Three-spin clusters in a Heisenberg magnet on a graph of six sites and eleven bonds

Site i has spin sᵢ and spin vector Sᵢ (ħ = 1). Enclose the lowest eigenvalue E₀ of
  (a) H = 6S₁·S₂ + 6S₂·S₃ + S₂·S₄ + 4S₂·S₅ + S₂·S₆ + 4S₃·S₄ + 6S₃·S₅ + S₃·S₆ + 6S₄·S₅ + S₄·S₆ + 6S₅·S₆, with all spins 1/2
  (b) H = 2S₁·S₂ + S₂·S₃ + S₂·S₄ + S₂·S₅ + S₂·S₆ + 2S₃·S₄ + 2S₃·S₅ + 2S₃·S₆ + S₄·S₅ + S₄·S₆ + S₅·S₆, with all spins 1/2
  (c) H = 4S₁·S₂ + S₂·S₃ + S₂·S₄ + S₂·S₅ + S₂·S₆ + 2S₃·S₄ + 2S₃·S₅ + 2S₃·S₆ + 2S₄·S₅ + 2S₄·S₆ + 2S₅·S₆, with all spins 1/2

Bounds are rounded outwards (lower ones down, upper ones up). Percentages come from the rounded numbers as printed.

(a) Giving each term its own lowest eigenvalue, E₀ ≥ −63/2. On the doublets of three spins ½, the swaps 2Sᵢ·Sⱼ + ½ act as reflections in mirrors 60° apart. So a cluster with couplings u, v, w has the levels −(u + v + w)/4 ± R/2, with R² = u² + v² + w² − uv − uw − vw, and a quartet at (u + v + w)/4. Split H into these parts:
  6S₁·S₂ + 4S₂·S₃ has R² = 36 + 16 − 24 = 28, minimum −5/2 − √7
  (1/2)S₂·S₃ + (1/2)S₂·S₄ + (1/2)S₃·S₄ has R² = 1/4 + 1/4 + 1/4 − 1/4 − 1/4 − 1/4 = 0, minimum −3/8
  (3/2)S₂·S₃ + (3/2)S₂·S₅ + (3/2)S₃·S₅ has R² = 9/4 + 9/4 + 9/4 − 9/4 − 9/4 − 9/4 = 0, minimum −9/8
  (1/2)S₂·S₄ + (1/2)S₂·S₅ + (1/2)S₄·S₅ has R² = 0, minimum −3/8
  2S₂·S₅ + S₂·S₆ + (5/2)S₅·S₆ has R² = 4 + 1 + 25/4 − 2 − 5 − 5/2 = 7/4, minimum −11/8 − √7/4
  (7/2)S₃·S₄ + (7/2)S₃·S₅ + (7/2)S₄·S₅ has R² = 49/4 + 49/4 + 49/4 − 49/4 − 49/4 − 49/4 = 0, minimum −21/8
  S₃·S₅ + S₃·S₆ + S₅·S₆ has R² = 1 + 1 + 1 − 1 − 1 − 1 = 0, minimum −3/4
  2S₄·S₅ + S₄·S₆ + (5/2)S₅·S₆ has R² = 7/4, minimum −11/8 − √7/4
The shared terms add up: 4 + 1/2 + 3/2 = 6 for S₂·S₃; 1/2 + 1/2 = 1 for S₂·S₄; 1/2 + 7/2 = 4 for S₃·S₄; 3/2 + 1/2 + 2 = 4 for S₂·S₅; 3/2 + 7/2 + 1 = 6 for S₃·S₅; 1/2 + 7/2 + 2 = 6 for S₄·S₅; 5/2 + 1 + 5/2 = 6 for S₅·S₆. So E₀ ≥ −21/2 − 3√7/2 ≥ −14.4687.

For an upper bound, take 3a − b + c, where a = (1,2)(3,4)(5,6), b = (1,4)(2,3)(5,6), c = (1,6)(2,3)(4,5) are products of singlets (↑↓ − ↓↑)/√2. Between two of them, Sᵢ·Sⱼ is −3/4 or 3/4 times the overlap if their bonds link i to j in an odd or even number of steps, and otherwise 0. So
  ⟨a|H|a⟩ = (3/4)(−6 − 4 − 6) = −12
  ⟨a|b⟩ = −1/2, ⟨a|H|b⟩ = (−3/8)(−6 − 6 + 1 − 4 − 6) = 63/8
  ⟨a|c⟩ = 1/4, ⟨a|H|c⟩ = (3/16)(−6 − 6 + 1 − 4 + 1 − 4 + 6 − 1 − 6 + 1 − 6) = −9/2
  ⟨b|H|b⟩ = (3/4)(−6 − 6) = −9
  ⟨b|c⟩ = −1/2, ⟨b|H|c⟩ = (−3/8)(−6 − 6 + 1 − 6) = 51/8
  ⟨c|H|c⟩ = (3/4)(−6 − 6) = −9
and ⟨H⟩ = [9·(−12) − 6·(63/8) + 6·(−9/2) − 9 − 2·(51/8) − 9]/[9 − 6·(−1/2) + 6·(1/4) + 1 − 2·(−1/2) + 1] = −142/11 ≤ −12.9090.

Hence −14.4687 ≤ E₀ ≤ −12.9090, a gap of 12% of the trial energy's depth below the spectrum's mean (at 0). Numerically (uncertified) E₀ ≈ −12.9521, so the lower bound has 97% of the slack.

(b) Term by term, E₀ ≥ −45/4. Split H into these parts:
  2S₁·S₂ + S₂·S₅ has R² = 4 + 1 − 2 = 3, minimum −3/4 − √3/2
  (1/2)S₂·S₃ + (1/2)S₂·S₄ + (1/2)S₃·S₄ has R² = 0, minimum −3/8
  (1/2)S₂·S₃ + (1/2)S₂·S₆ + (1/2)S₃·S₆ has R² = 0, minimum −3/8
  (1/2)S₂·S₄ + (1/2)S₂·S₆ + (1/2)S₄·S₆ has R² = 0, minimum −3/8
  S₃·S₄ + S₃·S₅ + S₄·S₅ has R² = 0, minimum −3/4
  (1/2)S₃·S₄ + (1/2)S₃·S₆ + (1/2)S₄·S₆ has R² = 0, minimum −3/8
  S₃·S₅ + S₃·S₆ + S₅·S₆ has R² = 0, minimum −3/4
Here 1/2 + 1/2 = 1 for S₂·S₃, S₂·S₄, S₂·S₆, S₄·S₆; 1/2 + 1 + 1/2 = 2 for S₃·S₄; 1/2 + 1/2 + 1 = 2 for S₃·S₆; 1 + 1 = 2 for S₃·S₅. So E₀ ≥ −15/4 − √3/2 ≥ −4.6161.

For an upper bound, take the state with
  the singlets S₁·S₂ = S₃·S₆ = S₄·S₅ = −3/4
A bond between separate factors of the state gives ⟨Sᵢᶻ⟩⟨Sⱼᶻ⟩. This gives ⟨H⟩ = 2·(−3/4) + 2·(−3/4) − 3/4 = −15/4 = −3.75.

Hence −4.6161 ≤ E₀ ≤ −3.75, a gap of 23% of the trial energy's depth below the spectrum's mean (at 0). Numerically E₀ ≈ −3.7500, so the lower bound has all of the slack.

(c) Term by term, E₀ ≥ −15. Split H into these parts:
  2S₁·S₂ + S₂·S₃ has R² = 3, minimum −3/4 − √3/2
  (2/3)S₁·S₂ + (1/3)S₂·S₄ has R² = 4/9 + 1/9 − 2/9 = 1/3, minimum −1/4 − √3/6
  (2/3)S₁·S₂ + (1/3)S₂·S₅ has R² = 1/3, minimum −1/4 − √3/6
  (2/3)S₁·S₂ + (1/3)S₂·S₆ has R² = 1/3, minimum −1/4 − √3/6
  (1/3)S₂·S₄ + (1/3)S₂·S₅ + (1/3)S₄·S₅ has R² = 1/9 + 1/9 + 1/9 − 1/9 − 1/9 − 1/9 = 0, minimum −1/4
  (1/3)S₂·S₄ + (1/3)S₂·S₆ + (1/3)S₄·S₆ has R² = 0, minimum −1/4
  (1/3)S₂·S₅ + (1/3)S₂·S₆ + (1/3)S₅·S₆ has R² = 0, minimum −1/4
  S₃·S₄ + S₃·S₅ + S₄·S₅ has R² = 0, minimum −3/4
  S₃·S₄ + S₃·S₆ + S₄·S₆ has R² = 0, minimum −3/4
  S₃·S₅ + S₃·S₆ + S₅·S₆ has R² = 0, minimum −3/4
  (2/3)S₄·S₅ + (2/3)S₄·S₆ + (2/3)S₅·S₆ has R² = 4/9 + 4/9 + 4/9 − 4/9 − 4/9 − 4/9 = 0, minimum −1/2
Here 2 + 2/3 + 2/3 + 2/3 = 4 for S₁·S₂; 1/3 + 1/3 + 1/3 = 1 for S₂·S₄, S₂·S₅, S₂·S₆; 1/3 + 1 + 2/3 = 2 for S₄·S₅, S₄·S₆, S₅·S₆; 1 + 1 = 2 for S₃·S₄, S₃·S₅, S₃·S₆. So E₀ ≥ −5 − √3 ≥ −6.7321.

For an upper bound, take the state with
  the singlets S₁·S₂ = S₃·S₆ = S₄·S₅ = −3/4
This gives ⟨H⟩ = 4·(−3/4) + 2·(−3/4) + 2·(−3/4) = −6.

Hence −6.7321 ≤ E₀ ≤ −6, a gap of 12% of the trial energy's depth below the spectrum's mean (at 0). Numerically E₀ ≈ −6.0000, so the lower bound has all of the slack.